Relaxation rate of a birth–death process with cooperative self-activation

A count n = 0, 1, 2, … rises by one at rate b(n) = 4 + 3n²/(n² + 4) (inflow + cooperative self-activation) and falls by one at rate d(n) = 0.5n(n − 1) + 0.5n²/(n² + 25) (pairwise competition + sigmoidal predation). Bound the generator's gap Δ, with no cut-off on n.

Bounds are rounded outwards (lower ones down, upper ones up), and the constant B in Hardy's inequality is rounded up. Percentages come from the printed bounds.

For any observable f, the differences f(n+1) − f(n) decay under a tridiagonal matrix whose row n is −d(n), a(n) = b(n) + d(n+1), −b(n+1). Constants drop out, so its lowest level is Δ. A positive trial vector with successive ratios v(n) gives Chen's Barta-type bound Δ ≥ inf κ(n), κ = a(n) − d(n)/v(n−1) − b(n+1)v(n).
With v = 1, κ = (2n⁹ + 8n⁸ + 128n⁷ + 356n⁶ + 2492n⁵ + 4401n⁴ + 12544n³ + 9401n² − 5200n − 15100)/[2(n² + 25)(n² + 2n + 26)(n² + 4)(n² + 2n + 5)], and runs −0.581, 0.150, 1.49, 2.74, 3.87, 4.93, …. Its least value is at n = 0, and gives no bound.

From π(n+1)/π(n) = b(n)/d(n+1), the equilibrium π runs 0.00017, 0.036, 0.155, 0.273, 0.268, 0.167, 0.072, 0.023, 0.0054, …, with median 4. Hardy's inequality gives Δ ≥ 1/(4B), where B is the largest product of a tail's probability and the resistance Σ1/(πb) between it and the median. From the unrounded π, the largest on each side are 0.192 × 1.77 for n ≤ 2 and 0.268 × 0.584 for n ≥ 5. So Δ ≥ 1/(4 × 0.34) ≥ 0.735.

To force κ ≥ x, take p(n) = b(n+1)v(n) from the pivots p(n) = a(n) − x − b(n)d(n)/p(n−1). Long values of b, d and a are shown to five digits, but used unrounded:
n | b | d | a | p at x = 2.78, rounded down | at 2.8, up
0 | 4 | 0 | 209/52 | 1.23 | 1.22
1 | 4.6 | 1/52 | 822/145 | 2.81 | 2.8
2 | 5.5 | 31/29 | 587/68 | 3.76 | 3.74
3 | 79/13 | 213/68 | 6541/533 | 4.42 | 4.39
4 | 6.4 | 254/41 | 16.65 | 4.89 | 4.82
5 | 191/29 | 10.25 | 21.881 | 5.29 | 5.08
6 | 6.7 | 933/61 | 28.031 | 5.87 | 5.06
7 | 359/53 | 3157/148 | 35.133 | 7.73 | 3.78
8 | 116/17 | 2524/89 | 43.206 | – | −10.7
As p(7) ≥ b(8), continue with v = 1. Then κ(8 + j) − 2.78 is at least a ratio of polynomials with no negative coefficient, so Δ ≥ 2.78. The pivot −10.7 shows that a finite block has a level at or below 2.8, so Δ ≤ 2.8.

The same two tests, with x optimized:
pivots kept | tail v | Δ ≥ | Δ ≤ | width over the best upper bound | seconds
2 | 1 | 0.146 | 3.97 | 137% | 0.6
3 | 1 | 1.22 | 3.87 | 95% | 0.6
5 | 1 | 2.51 | 3.14 | 23% | 0.6
6 | 1 | 2.714 | 2.93 | 7.7% | 0.6
8 | 1 | 2.7880 | 2.8003 | 0.44% | 0.6
9 | 1 | 2.79051 | 2.7926 | 0.075% | 0.6
11 | 1 | 2.79092 | 2.79096 | 0.0014% | 0.6

So 2.79092 ≤ Δ ≤ 2.79096, a width of 0.0014% of the upper bound. Hardy reaches 26% of that bound. The test function n has ⟨b⟩/Var n ≈ 6.17/1.92, about 1.15 times that bound (uncertified).